Four electrons on a ring with a lattice of two wells

Four electrons (ħ = m = 1) move in the continuum on a ring of circumference 16, with −8 ≤ x ≤ 8, in the potential v(x) = −0.2 cos(πx/4). They have the softened Coulomb repulsion w(r) = 2/√(r² + 1) along the chord r = (16/π)|sin(πΔx/16)|. E is the lowest singlet without flux. What does a flux Φ of half a quantum do?

Bounds, including those on w and one-electron levels, are rounded outwards (lower ones down, upper ones up). Gaps come from the printed numbers.

The lowest one-electron levels are:
Φ | orbital | free wavenumber | energy to first order in v | certified at least
0 | 1 | 0 | 0 + 0 | −0.057
0 | 2, 3 | ±(1/8)π | 0.077 + 0 ± 0.100 | −0.037, 0.158
0 | 4, 5 | ±(1/4)π | 0.308 + 0 ± 0 | 0.297, 0.353
0 | 6, 7 | ±(3/8)π | 0.694 + 0 ± 0 | 0.699, 0.704
½ | 1, 2 | ±(1/16)π | 0.019 + 0 ± 0 | −0.048, −0.048
½ | 3, 4 | ±(3/16)π | 0.173 + 0 ± 0 | 0.204, 0.204
Dropping w gives E ≥ −2 × 0.057 − 2 × 0.037 = −0.188, and w ≥ w(16/π) ≥ 0.385 for each of six pairs raises that to 2.122.

A preliminary trial state gives E ≤ 3.55. Bazley's inequality w ≥ P[P(w + c)⁻¹P]⁻¹P − c holds for any projection P and shift c > 0. If P keeps the orbital products with energy under the cutoff 3.55 + 6c, all others stay at or above 3.55, and a finite matrix gives the bound. Projected singly, the pairs in the orbitals (1,1,2,2), even or odd under exchange, would trade means for harmonic means:
pair | number | ⟨w⟩ | 1/⟨1/(w + 0.2)⟩ − 0.2
(1,1) even | 1 | 0.819 | 0.627
(1,2) odd | 3 | 0.838 − 0.418 ≈ 0.420 | 0.416
(1,2) even | 1 | 0.838 + 0.418 ≈ 1.256 | 1.087
(2,2) even | 1 | 0.862 | 0.641
First order is about −0.188 + 0.819 + 3 × 0.420 + 1.256 + 0.862 ≈ 4.009. The cutoff 4.75 keeps 1564 singlets and gives 3.521. The best trial state's main configurations in the first eight orbitals have these uncertified weights.
orbitals | energy | in that matrix's lowest state | in the best trial state
(1,1,2,2) | −2 × 0.057 − 2 × 0.037 = −0.188 | 0.4129 | 0.4131
(2,2,3,3) | −2 × 0.037 + 2 × 0.158 = 0.242 | 0.1351 | 0.1344
(1,2,2,5) | −0.057 − 2 × 0.037 + 0.353 = 0.222 | 0.1237 | 0.1237
(1,2,3,4) | −0.057 − 0.037 + 0.158 + 0.297 = 0.361 | 0.0968 | 0.0969
(1,1,2,6) | −2 × 0.057 − 0.037 + 0.699 = 0.548 | 0.0458 | 0.0460
(1,1,4,4) | −2 × 0.057 + 2 × 0.297 = 0.480 | 0.0443 | 0.0441
(1,1,5,5) | −2 × 0.057 + 2 × 0.353 = 0.592 | 0.0269 | 0.0268
all others | – | 0.1145 | 0.1150

Rayleigh–Ritz gives upper bounds, and gaps are relative to w's effect, 3.71.
c | cutoff | states | lower | upper | gap | time
0.2 | 4.75 | 1564 | 3.52107 | 3.52123 | 0.0043% | 1.6 s
So 3.52107 ≤ E ≤ 3.52123. The trial state has ⟨Σw⟩ ≈ 3.33 and largest natural occupations 1.587, 1.480, 0.485, 0.287.

The same method encloses the other states.
state | bound without w | main orbitals and weight | lower | upper | minus E
lowest triplet at Φ = 0 | 0.007 | (1,1,2,3), 52% | 3.52511 | 3.52548 | [0.00388, 0.00441]
lowest quintet at Φ = 0 | 0.361 | (1,2,3,4), 91% | 3.631370 | 3.631438 | [0.110140, 0.110368]
lowest singlet at Φ = ½ | −0.192 | degenerate | 3.49547 | 3.49559 | [−0.02576, −0.02548]
lowest triplet at Φ = ½ | 0.060 | degenerate | 3.55089 | 3.55137 | [0.02966, 0.03030]
lowest quintet at Φ = ½ | 0.312 | degenerate | 3.573559 | 3.573621 | [0.052329, 0.052551]
The flux lowers the ground state by between 0.02548 and 0.02576. The ground state is a singlet at both fluxes.

Other repulsions give:
w | ground state at Φ = 0 | at Φ = ½ | shift
0.2/√(r² + 1) | singlet [0.22867, 0.22947] | singlet [0.22339, 0.22414] | [−0.00608, −0.00453]
0.5/√(r² + 1) | singlet [0.8301, 0.8316] | singlet [0.8215, 0.8230] | [−0.0101, −0.0071]
1/√(r² + 1) | singlet [1.7791, 1.7810] | singlet [1.7633, 1.7650] | [−0.0177, −0.0141]
3/√(r² + 1) | triplet [5.13741, 5.13753] | singlet [5.12489, 5.12495] | [−0.01264, −0.01246]